Klein–Gordon levels of a spinless particle in the tanh-regularized Coulomb potential, from both sides

In the continuum in three dimensions (ħ = c = 1, unit mass), (E − V)²ψ = (1 − ∇²)ψ with V = −0.9 tanh(r)/r. Bound the lowest positive E for ℓ = 0, ℓ = 1 and ℓ = 2. Errors are relative to the binding energy 1 − E.

Bounds are rounded outwards (lower ones down, upper ones up). Errors come from the printed numbers.

In each sector, and for any φ(r), completing a square gives 1 − ∇² ≥ M = 1 + φ′ + (2ℓ + 2)φ/r − φ². A solution needs (E − V)² ≥ M somewhere, and V ≤ 0, so E ≥ inf L with L = V + √M. From above, a trial energy E < 1 is at or above the level once ⟨(E − V)²⟩ ≥ 1 + ⟨p²⟩ in some state, so any reduced radial function u gives E ≤ ⟨V⟩ + √(1 + ⟨p²⟩ − ⟨V²⟩ + ⟨V⟩²). From a simple start, and with coefficients from convex optimization, each step adds the term that does best and can be rounded and proved in interval arithmetic, with near ties going to the shorter formula. A few of the others, picked by rank, are compared with it, using unrounded and uncertified optima. The tables give L at a few radii, the lower bound's error, and the time to round and prove it. Errors are measured from the middle of a validated node count's interval.

Take ℓ = 0.
1. With φ = 0.7, M = 1.4/r + 0.51 and L ≥ 0.658, tightest at r ≈ 1.5.
2. Adding r e^(−2r) removes 78% of the error. That gain would be 73% as large with r/(0.04 + r²) and 24% with 1/(0.1 + r). With φ = 0.69 − 1.4r e^(−2r), M = 1.38/r + 0.5239 − 4.2e^(−2r) + 4.732r e^(−2r) − 1.96r²e^(−4r) and L ≥ 0.705, tightest at r ≈ 0.88 and 2.8.
3. Adding r/√(0.25 + r²) removes 76% of the error. That gain would be 87% as large with r e^(−5r) and 5.2% with 1/(2 + r). With φ = 0.04 − 1.2r e^(−2r) + 0.63r/√(0.25 + r²), M = 0.08/r + 0.9984 + 1.89/√(0.25 + r²) − 0.0504r/√(0.25 + r²) − 0.3969r²/(0.25 + r²) − 0.63r²/(0.25 + r²)^(3/2) − 3.6e^(−2r) + 2.496r e^(−2r) + 1.512r²e^(−2r)/√(0.25 + r²) − 1.44r²e^(−4r) and L ≥ 0.715, tightest at r ≈ 0.89 and 2.5.
4. Adding r/(0.25 + r²) removes 50% of the error. That gain would be 59% as large with r e^(−0.1r) and 24% with e^(−0.1r). With φ = 0.056 − 0.95r e^(−2r) + 0.641r/√(0.25 + r²) − 0.076r/(0.25 + r²), φ′ + 2φ/r = 0.112/r + 0.95(2r − 3)e^(−2r) + 1.282(3 + 8r²)/(1 + 4r²)^(3/2) − 0.304(3 + 4r²)/(1 + 4r²)² and L ≥ 0.7166, tightest at r ≈ 0.99 and 2.5.
A node count gives 0.718174 < E < 0.718175.
step | L(0.4) | L(1) | L(2) | L(3.4) | L(6) | error | time
1 | 1.148 | 0.697 | 0.666 | 0.696 | 0.712 | 21% | 30 ms
2 | 0.840 | 0.707 | 0.710 | 0.707 | 0.718 | 4.7% | 60 ms
3 | 0.7370 | 0.7155 | 0.7162 | 0.7183 | 0.7317 | 1.1% | 0.1 s
4 | 0.7254 | 0.7167 | 0.7172 | 0.7184 | 0.7246 | 0.56% | 0.4 s
u = r e^(−0.58r) has ⟨p²⟩ = 0.3364, ⟨V⟩ ≈ −0.4167978 and ⟨V²⟩ ≈ 0.2089276, so the root is about 1.1406984 and E ≤ 0.7240 (2.1%). u = r e^(−0.749√(r² + 2.25)) has ⟨p²⟩ ≈ 0.353489, ⟨V⟩ ≈ −0.432136 and ⟨V²⟩ ≈ 0.216755, so the root is about 1.150424 and E ≤ 0.71829 (0.041%). The Schrödinger level, near 0.7428 with its rest mass, is too high by about 8.7%.

Take ℓ = 1. As V ≥ −0.9/r, N = ½ + √(2.25 − 0.81) ≈ 1.70000 gives E ≥ N/√(N² + 0.81) ≥ 0.8837 (8.0%).
1. With φ = 0.476, M = 1.904/r + 0.773424 and L ≥ 0.879, tightest at r ≈ 1.9 and ∞.
2. Adding r/(4 + r²) removes 82% of the error. That gain would be 98% as large with r/√(100 + r²). With φ = 0.455 + 0.23r/(4 + r²), M = 1.82/r + 0.792975 + 1.15/(4 + r²) − 0.2093r/(4 + r²) − 0.5129r²/(4 + r²)² and L ≥ 0.8899, tightest at r ≈ 3.1.
3. Adding r e^(−0.1r) removes 78% of the error. That gain would be 98% as large with r/(0.04 + r²). With φ = 0.11 + 0.986r/(4 + r²) + 0.0665r e^(−0.1r), M = 0.44/r + 0.9879 + 0.3325e^(−0.1r) − 0.02128r e^(−0.1r) − 0.00442225r²e^(−0.2r) + 4.93/(4 + r²) − 0.21692r/(4 + r²) − 0.131138r²e^(−0.1r)/(4 + r²) − 2.944196r²/(4 + r²)² and L ≥ 0.89178, tightest at r ≈ 1.6, 3.4 and 6.4.
A node count gives 0.8923126 < E < 0.8923127.
step | L(1) | L(2.7) | L(4.7) | L(7.4) | L(10) | error | time
1 | 0.951 | 0.886 | 0.894 | 0.894 | 0.892 | 12% | 30 ms
2 | 0.9821 | 0.8901 | 0.8902 | 0.8903 | 0.8904 | 2.2% | 80 ms
3 | 0.89792 | 0.89188 | 0.89187 | 0.89195 | 0.89439 | 0.49% | 0.2 s
u = r² e^(−0.48r) has ⟨p²⟩ = 0.2304, ⟨V⟩ ≈ −0.211710 and ⟨V²⟩ ≈ 0.056104, so the root is about 1.104136 and E ≤ 0.89243 (0.11%). u = r² e^(−0.482√(r² + 0.25)) has ⟨p²⟩ ≈ 0.2282171, ⟨V⟩ ≈ −0.2108985 and ⟨V²⟩ ≈ 0.0555092, so the root is about 1.1032616 and E ≤ 0.892364 (0.048%).

Take ℓ = 2. As V ≥ −0.9/r, N = ½ + √(6.25 − 0.81) ≈ 2.83238 gives E ≥ N/√(N² + 0.81) ≥ 0.953043 (0.13%).
1. With φ = 0.335, M = 2.01/r + 0.887775 and L ≥ 0.9418, tightest at r ≈ 1.9 and ∞.
2. Adding r/(1 + r²) removes 99.6% of the error. That gain would be 99.9% as large with 1/(0.5 + r). With φ = 0.3026 + 0.169r/(1 + r²), M = 1.8156/r + 0.90843324 + 1.183/(1 + r²) − 0.1022788r/(1 + r²) − 0.366561r²/(1 + r²)² and L ≥ 0.953064, tightest at r ≈ 12.
3. Adding r e^(−2r) removes 35% of the error. That gain would be 88% as large with e^(−r). With φ = 0.3027 + 0.1666r/(1 + r²) − 0.7r e^(−2r), M = 1.8162/r + 0.90837271 + 1.1662/(1 + r²) − 0.10085964r/(1 + r²) − 0.36095556r²/(1 + r²)² − 4.9e^(−2r) + 1.82378r e^(−2r) + 0.23324r²e^(−2r)/(1 + r²) − 0.49r²e^(−4r) and L ≥ 0.953078, tightest at r ≈ 6.7.
A node count gives 0.95310399 < E < 0.95310400.
step | L(3) | L(6.6) | L(10) | L(15) | L(20) | error | time
1 | 0.9496 | 0.9556 | 0.9534 | 0.9508 | 0.9491 | 24% | 30 ms
2 | 0.953785 | 0.953078 | 0.953066 | 0.953067 | 0.953073 | 0.085% | 0.1 s
3 | 0.95430 | 0.953078 | 0.953079 | 0.953079 | 0.953079 | 0.055% | 0.2 s
u = r³ e^(−0.32r) has ⟨p²⟩ = 64/625 = 0.1024, ⟨V⟩ ≈ −0.0959622 and ⟨V²⟩ ≈ 0.0110258, so the root is about 1.0490867 and E ≤ 0.953125 (0.045%). u = r^2.87 e^(−0.306r) has ⟨p²⟩ ≈ 0.10235135, ⟨V⟩ ≈ −0.09591347 and ⟨V²⟩ ≈ 0.01110962, so the root is about 1.04901912 and E ≤ 0.9531057 (0.0036%).

Without the node counts, the best bounds above put the steps from one of these levels to the next between 0.1734 and 0.1758, and between 0.06071 and 0.06133.